Weighted clusters for the spin-1/2 Heisenberg model on a modulated face-centred cubic lattice, J = (−1, 0.5, 0.8, 0.2)

Spins 1/2 sit on an infinite face-centred cubic lattice with a periodic pattern of couplings. Its 3D cell has four sites (A1, A2, B1, B2), and B1(0,−1,0) is B1 shifted by (0,−1,0) cells. Each cell's 24 bonds form four symmetry classes:
class 1, J₁ = −1: A1–B1, A1–B1(0,−1,0), A1–B2, A1–B2(1,0,0), A2–B1(0,0,1), A2–B1(0,−1,1), A2–B2(0,0,1), A2–B2(1,0,1) (making sheets)
class 2, J₂ = 0.5: A1–A2, A1–A2(1,0,0), A1–A2(0,−1,0), A1–A2(1,−1,0) (making sheets)
class 3, J₃ = 0.8: A1–B1(0,−1,1), A1–B1(1,−1,1), A1–B2(1,0,1), A1–B2(1,−1,1), A2–B1, A2–B1(−1,0,0), A2–B2, A2–B2(0,1,0) (making sheets)
class 4, J₄ = 0.2: B1–B2, B1–B2(1,0,0), B1–B2(0,1,0), B1–B2(1,1,0) (making sheets)
H = Σ J Sᵢ·Sⱼ counts each bond once, with ħ = 1. Bound the ground-state energy per site, e.

Bounds are rounded outwards (lower ones down, upper ones up). Gaps and percentages come from the printed numbers.

Let c₁, c₂, c₃, c₄ be the means of ⟨S·S⟩ over each class. Then e = −2c₁ + 0.5 c₂ + 1.6 c₃ + 0.2 c₄. Adding angular momenta shows −c₁ ≥ −1/4 on a bond, 4c₃ ≥ −3/2 on a four-arm star (A1, B1(0,−1,1), B2(1,0,1), B1(1,−1,1), B2(1,−1,1)), 4c₂ + 4c₃ ≥ −5/2 on an eight-arm star and 6c₃ + 2c₄ ≥ −2 on a square pyramid (B1, A2, A1(−1,1,−1), B2, B2(0,1,0)). Multiplying by 2, 0.125, 0.125 and 0.1 and summing gives e ≥ −1.2000.

Any state bounds e from above. These repeat a unit along the given cell vectors, perhaps with commuting or disjoint gates on top, so that interval arithmetic can evaluate them on the infinite lattice.
optimized unit | repeated by | e ≤
eight unentangled spins | (1,0,0) (1,−1,2) (0,1,0) | −0.975 + 10⁻⁶
eight spins with 48 commuting gates exp(−iθSᶻSᶻ), one a bond, in local axes | (1,0,0) (1,−1,2) (0,1,0) | −1.0326
one 16-site cluster | (1,0,0) (1,−2,2) (0,2,0) | −1.0066
one 16-site cluster joined by four 4-site gates | (1,0,0) (1,−2,2) (0,2,0) | −1.0233

For Anderson's cluster bound, spread one cell's total couplings, −8 for c₁, 2 for c₂, 6.4 for c₃ and 0.8 for c₄, over the matching terms in a cluster, to make an operator W. Averaged over its symmetry copies, ⟨W⟩ = 4e in the ground state, so e ≥ λ/4 for its lowest eigenvalue λ. The weights can be tuned, and other terms added with weights that cancel over equivalent places, since neither changes that average. These are six of 50 clusters tried with tuned weights, each the best trade-off of bound and simplicity in its size range, except V, picked as a weaker contrast:
I, a tetrahedron with two of its 24 neighbours: A1, A2, B1, B2, B1(−1,0,0), B2(0,1,0)
II, a tetrahedron with four of its 24 neighbours: A1, A2, B1, B2, B1(−1,0,0), B2(0,1,0), A1(−1,0,0), A1(0,1,0)
III, a tetrahedron with seven of its 24 neighbours: A1, A2, B1, B2, A1(−1,1,−1), A2(0,0,−1), B1(−1,0,0), B2(0,1,0), A1(−1,1,0), A1(−1,0,0), A1(0,1,0)
IV, a triangle with ten of its 22 neighbours: A2, B1, B2, A1, A1(−1,1,−1), A2(0,0,−1), B1(−1,0,0), B2(0,1,0), A1(−1,1,0), B1(0,−1,0), B2(1,0,0), A1(−1,0,0), A1(0,1,0)
V, B1 with its twelve neighbours: B1, A1, A1(0,1,0), A2(0,0,−1), A2(0,1,−1), A2, A2(1,0,0), A1(0,1,−1), A1(−1,1,−1), B2, B2(1,0,0), B2(0,1,0), B2(1,1,0)
VI, a class-4 bond with twelve of its 18 neighbours and two further sites: B1, B2, A1, A2(0,0,−1), B1(0,−1,0), B2(1,0,0), A2, A1(−1,1,−1), B1(−1,0,0), B2(0,1,0), A1(−1,1,0), A2(−1,1,−1), A1(−1,0,0), A1(0,1,0), A2(−1,0,−1), A2(0,1,−1)

The table has certified lower bounds on e, with the number of free weights in brackets. The gap is from a row's best bound to the best trial state's energy, relative to that energy's magnitude, 1.0326.
cluster | sites | bonds by class | equal weights | tuned weights | added pair terms | added four-site terms | gap | seconds
I | 6 | 2+1+4+4 | −1.1862 | −1.1861 (3) | none free | −1.1861 (8) | 15% | <0.1
II | 8 | 6+3+4+4 | −1.1412 | −1.1411 (6) | −1.1411 (8) | −1.1411 (62) | 11% | 0.2
III | 11 | 10+5+8+4 | −1.1236 | −1.1168 (12) | −1.1167 (21) | not run | 8.1% | 0.2
IV | 13 | 14+5+8+7 | −1.1265 | −1.1062 (16) | −1.1042 (27) | not run | 6.9% | 2
V | 13 | 12+8+12+4 | −1.1498 | −1.1402 (2) | −1.1296 (3) | −1.1295 (11) | 9.4% | 0.8
VI | 16 | 20+8+8+7 | −1.1131 | −1.0968 (11) | −1.0965 (23) | not run | 6.2% | 23
On VI, tuned weights close 20% of the gap from −1.1131 and added pair terms 0.37%. The 11 sites of III beat the 13 of V by 0.0128.

Number the sites of VI from 1 to 16. Each row's terms share its weight evenly.
for | terms | equal weight | mean in a ground state of that W | tuned weight
c₁ | 1–3, 1–4, 2–3, 2–4 | −1.6 | 0.238 | −2.69
c₁ | 1–14, 1–16, 2–13, 2–15 | −1.6 | 0.239 | −2.24
c₁ | 3–5, 3–6, 4–5, 4–6 | −1.6 | 0.248 | 1.29
c₁ | 9–11, 9–12, 10–11, 10–12 | −1.6 | 0.239 | −2.18
c₁ | 9–13, 9–15, 10–14, 10–16 | −1.6 | 0.240 | −2.18
c₂ | 3–7, 4–8 | 0.5 | −0.254 | 0.44
c₂ | 7–11, 8–12 | 0.5 | −0.264 | 0.52
c₂ | 7–13, 7–14, 8–15, 8–16 | 1 | −0.264 | 1.04
c₃ | 1–7, 1–8, 2–7, 2–8 | 3.2 | −0.344 | 3.53
c₃ | 7–9, 7–10, 8–9, 8–10 | 3.2 | −0.343 | 2.87
c₄ | 1–2 | 4/35 | 0.250 | 0.81
c₄ | 1–6, 2–5 | 8/35 | 0.228 | −2.95
c₄ | 1–10, 2–9 | 8/35 | 0.250 | 2.38
c₄ | 5–6 | 4/35 | 0.250 | −0.21
c₄ | 9–10 | 4/35 | 0.250 | 0.77
Equal weights let c₁ be 0.238 on 1–3 but 0.248 on the equivalent 3–5. Tuning gives these two terms the weights −0.67 and 0.32, and both means become 0.241 in a mixture of the tuned W's lowest states. For total Sᶻ = 3, 4, 5, 6, 7, W's lowest levels are −4.3883, −4.3883, −4.3883, −4.3869, −2.2962, and no other sector goes below the least of them. With these rounded weights, interval Cholesky factorization proves W ≥ −4.3884, so e ≥ −1.0971. The table's −1.0968 comes from a separate certificate, with the weights tuned to seven decimals.

The best lower bound is the table's entry for VI with added pair terms, whose certificate isn't printed. So −1.0965 ≤ e ≤ −1.0326, which is 0.0576 to 0.1215 below the unentangled state's −0.975. Diagonalizing 20 sites with periods (2,0,1) (1,−2,1) (0,1,1) gives an uncertified −0.6507, which the upper bound rules out for the infinite lattice.
uncertified mean | optimum of cluster VI | best trial state | difference × coefficient in e
c₁ | 0.2410 | 0.2378 | 0.0064
c₂ | −0.2778 | −0.2707 | 0.0036
c₃ | −0.3270 | −0.2939 | 0.0530
c₄ | 0.2384 | 0.2431 | 0.0009
The last column adds up to 0.0639, which is cluster VI's gap.

Retuning cluster IV, without added terms, at other values of J₄ gives these bounds, beside its uncertified means:
J₄ | e ≥ | c₁ | c₂ | c₃ | c₄
−0.4 | −1.2512 | 0.24 | −0.28 | −0.33 | 0.24
−0.2 | −1.2026 | 0.24 | −0.28 | −0.33 | 0.24
0 | −1.1543 | 0.24 | −0.28 | −0.33 | 0.24
0.4 | −1.0584 | 0.24 | −0.28 | −0.33 | 0.24
0.6 | −1.0110 | 0.24 | −0.28 | −0.33 | 0.24
1 | −0.9362 | 0.16 | −0.28 | −0.24 | −0.09
Used as a trial state at another J₄, the original ground state has energy e + (c₄)(J₄ − 0.2), which can't be below that row's bound. Since e ≤ −1.0326, J₄ = 1 gives c₄ ≥ (−0.9362 + 1.0326)/0.8 ≥ 0.120.